Classical Heisenberg spins on the fcc lattice, with J₁, J₃, J₄ and J₅

The infinite fcc lattice consists of the integer points (x, y, z) with x + y + z even, with metric R² = x² + y² + z². Each site has a classical unit vector S in three dimensions, and H = Σ J Sᵢ·Sⱼ, counting each pair once, with couplings labelled by symmetry class.

class | R² | example | pairs per site
1 | 2 | (0,0,0) to (1,1,0) | 6
3 | 6 | (0,0,0) to (2,1,1) | 12
4 | 8 | (0,0,0) to (2,2,0) | 6
5 | 10 | (0,0,0) to (3,1,0) | 12

Bound the ground-state energy per site, E₀, for (J₁, J₃, J₄, J₅) = (6, −5, 1, 4), (−4, 3, 4, −2), (3, 1, 1, 1) and (−8, 8, 6, 5).

Decimal bounds are rounded outwards (lower ones down, upper ones up). Gaps come from the printed bounds.

The Luttinger–Tisza method relaxes |S| = 1 on every site to ⟨|S|²⟩ = 1 on average. The energy is then a quadratic form in Fourier modes, so E₀ ≥ min λ(k), where λ is Λ = ½ Σ J e^(ik·r), summed over the separations r. Here k·r = ux + vy + wz.
Λ = 2J₁(cos u cos v + cos u cos w + cos v cos w) + 4J₃(cos 2u cos v cos w + cos u cos 2v cos w + cos u cos v cos 2w) + 2J₄(cos 2u cos 2v + cos 2u cos 2w + cos 2v cos 2w) + 2J₅(cos 3u cos v + cos 3u cos w + cos u cos 3v + cos u cos 3w + cos 3v cos w + cos v cos 3w)

Symmetric points of the zone give:
k₁ = (0°, 0°, 0°): 6J₁ + 12J₃ + 6J₄ + 12J₅
k₂ = (180°, 0°, 0°): 6J₄ − 2J₁ − 4J₃ − 4J₅
k₃ = (180°, 90°, 0°): 4J₃ − 2J₁ − 2J₄ − 4J₅
k₄ = (90°, 90°, 90°): 6J₄

For (6, −5, 1, 4), in terms of each class's mean C = ⟨Sᵢ·Sⱼ⟩, the energy per site is E = 36C₁ − 60C₃ + 6C₄ + 48C₅ ≥ −150. A squared sum of the spins a, b, c, … of a cluster is never negative, and averaging it over the cluster's symmetry images constrains these means. Brackets give the classes of its pairs. Elaborate squares can do better than simple ones, but are listed only where they match the best bound from λ.
On the 4-site cluster a (−1,−1,0), b (2,0,0), c (1,1,0), d (0,2,0) [bc, cd in class 1; ac, bd in 4; ab, ad in 5], ⟨|a + b + c + d|²⟩ = 4 + 4C₁ + 4C₄ + 4C₅, so L₁ = 1 + C₁ + C₄ + C₅ ≥ 0.
On the tetrahedron a (0,0,0), b (3,1,0), c (3,0,1), d (0,1,1) [ad, bc in 1; ab, ac, bd, cd in 5], ⟨|a + b + c + d|²⟩ = 4 + 4C₁ + 8C₅, so L₂ = 1 + C₁ + 2C₅ ≥ 0.
On the tetrahedron a (1,−1,0), b (0,2,0), c (−1,0,1), d (2,1,1) [ac, ad, bc, bd in 3; ab, cd in 5], ⟨|a + b − c − d|²⟩ = 4 − 8C₃ + 4C₅, so L₃ = 1 − 2C₃ + C₅ ≥ 0.
On the regular tetrahedron a (0,0,0), b (1,1,0), c (1,0,1), d (0,1,1) [all pairs in class 1], ⟨|a + b + c + d|²⟩ = 4 + 12C₁, so L₄ = 1 + 3C₁ ≥ 0. So E + 50 = 6L₁ + 6L₂ + 30L₃ + 8L₄ ≥ 0.
In floating point, λ = 30, −2, −50, 6 at the symmetric points. The least found is −50, at k₃.
Coplanar spins at azimuth k·r on the site at r, with k = (180°, 90°, 0°), all at polar angle 90° (as whenever none is given), have C = (−1/3, 1/3, −1/3, −1/3) and E = −50. So E₀ = −50. Relative to the size of the upper bound, the gaps were 200% (bonds) and 0 (squares). The lower bound used only ⟨|S|²⟩ = 1, so it holds for every mode. The uniform mode has eigenvalue 30, so at magnetization M, E ≥ −50 + 80M², and a field h ≥ 160, which adds −hM, saturates the spins.

For (−4, 3, 4, −2), E = −24C₁ + 36C₃ + 24C₄ − 24C₅ ≥ −108.
On the centred triangle a (0,1,−1), b (−1,−1,0), c (0,0,0), d (1,0,1) [ac, bc, cd in 1; ab, ad, bd in 3], ⟨|a + b − c + d|²⟩ = 4 − 6C₁ + 6C₃, so L₅ = 2 − 3C₁ + 3C₃ ≥ 0.
On a (1,0,−1), b (1,−1,0), c (0,0,0), d (3,1,0), e (3,0,1) [ab, ac, bc, de in 1; ad, be in 3; ae, bd in 4; cd, ce in 5], L₆ = ⟨|a + b − c + d + e|²⟩ = 5 + 4C₃ + 4C₄ − 4C₅ ≥ 0.
On the sites of L₁, ⟨|a − b + c − d|²⟩ = 4 − 4C₁ + 4C₄ − 4C₅, so L₇ = 1 − C₁ + C₄ − C₅ ≥ 0. So E + 81/2 = 6L₅ + (9/2)L₆ + 6L₇ ≥ 0.
Here λ = 12, 28, 20, 24 at the symmetric points. A numerical search suggests the line k = (q, 0, 0). Along it, with t = cos q, λ = −32t³ + 56t² + 24t − 36, which is least at t = −0.1850. The least found is −38.3208, at k = (100.7°, 0°, 0°). A grid of N steps along each reciprocal period misses at most B(2π/N)²/8, where B sums bounds on Λ's second derivatives in those phases. With B = 522, the grids N = 8, 64, 8192 (refined only where needed, in interval arithmetic) have the least λ = −36, −38.3132, −38.3208, and so prove E₀ ≥ −76.3, −38.95, −38.3209, in 0.4 s.
Coplanar spins with k = (100.7°, 0°, 0°) have C = (0.209556, −0.434130, −0.287371, 0.448577) and E ≤ −38.3207. So −38.3209 ≤ E₀ ≤ −38.3207. The gaps were 182% (bonds), 5.7% (squares) and 0.00052% (Luttinger–Tisza, all from the grid and rounding).

For (3, 1, 1, 1), E = 18C₁ + 12C₃ + 6C₄ + 12C₅ ≥ −48.
On a (1,0,−1), b (0,1,−1), c (1,−1,0), d (2,0,0), e (−1,1,0), f (0,2,0), g (0,−1,1), k (−1,0,1), l (2,1,1), m (1,2,1), o (0,0,2), p (1,1,2) [ab, ac, ad, be, bf, cd, cg, dl, ef, ek, fm, gk, go, ko, lm, lp, mp, op in 1; ae, af, ag, al, bc, bd, bk, bm, ck, cl, co, dg, dm, dp, eg, em, eo, fk, fl, fp, gp, kp, lo, mo in 3; ak, am, bg, bl, ce, cp, df, do, ep, fo, gl, km in 4; ao, ap, bo, bp, cf, cm, de, dk, el, fg, gm, kl in 5], ⟨|a + b + c + d + e + f + g + k + l + m + o + p|²⟩ = 12 + 36C₁ + 48C₃ + 24C₄ + 24C₅, so L₈ = 1 + 3C₁ + 4C₃ + 2C₄ + 2C₅ ≥ 0. So E + 8 = 3L₂ + 2L₄ + 3L₈ ≥ 0.
Here λ = 48, −8, −8, 6 at the symmetric points. The least found is −8, at k₂ and k₃.
Collinear spins with k = (180°, 0°, 0°) have C = (−1/3, −1/3, 1, −1/3) and E = −8. So E₀ = −8. The gaps were 500% (bonds) and 0 (squares).

For (−8, 8, 6, 5), E = −48C₁ + 96C₃ + 36C₄ + 60C₅ ≥ −240.
On a (0,1,−1), b (1,−1,0), c (−2,0,0), d (0,0,0), e (0,1,1) [ad, bd, de in 1; ae, cd in a further class 2, with R² = 4; ab, ac, be, ce in 3; bc in 5], L₉ = ⟨|a + b + c − d + e|²⟩ = 5 − 6C₁ + 8C₃ + 2C₅ ≥ 0.
On the tetrahedron a (0,−2,0), b (−2,0,0), c (1,1,0), d (0,0,2) [cd in 3; ab, ad, bd in 4; ac, bc in 5], ⟨|a + b + c + d|²⟩ = 4 + 2C₃ + 6C₄ + 4C₅, so L₁₀ = 2 + C₃ + 3C₄ + 2C₅ ≥ 0.
On a (0,0,0), b (1,1,0), c (3,1,0), d (0,2,0) [ab, bd in 1; ad, bc in 2; ac, cd in 5], ⟨|a − b + c + d|²⟩ = 4 − 4C₁ + 4C₅, so L₁₁ = 1 − C₁ + C₅ ≥ 0. So E + 2523/32 = (45/8)L₈ + (261/32)L₉ + (33/4)L₁₀ + (255/16)L₁₁ ≥ 0.
Here λ = 144, 0, 16, 36 at the symmetric points. A numerical search suggests the line k = (q, q, q). Along it, with t = cos 2q, λ = 144t² + 54t − 54, which is least at t = −3/16, where it is −945/16. The least found is −59.0625, at k = (50.4°, 50.4°, 50.4°). With B = 1170, the grids N = 8, 64, 8192 have the least λ = −54, −59.0542, −59.0625, and so prove E₀ ≥ −144.3, −60.5, −59.0626, in 2 s.
Coplanar spins with k = (50.4°, 50.4°, 50.4°) have C = (0.4063093, −0.0761348, 0.0351118, −0.5585789) and E ≤ −59.0624. So −59.0626 ≤ E₀ ≤ −59.0624. The gaps were 306% (bonds), 33% (squares) and 0.00034% (Luttinger–Tisza, all from the grid and rounding).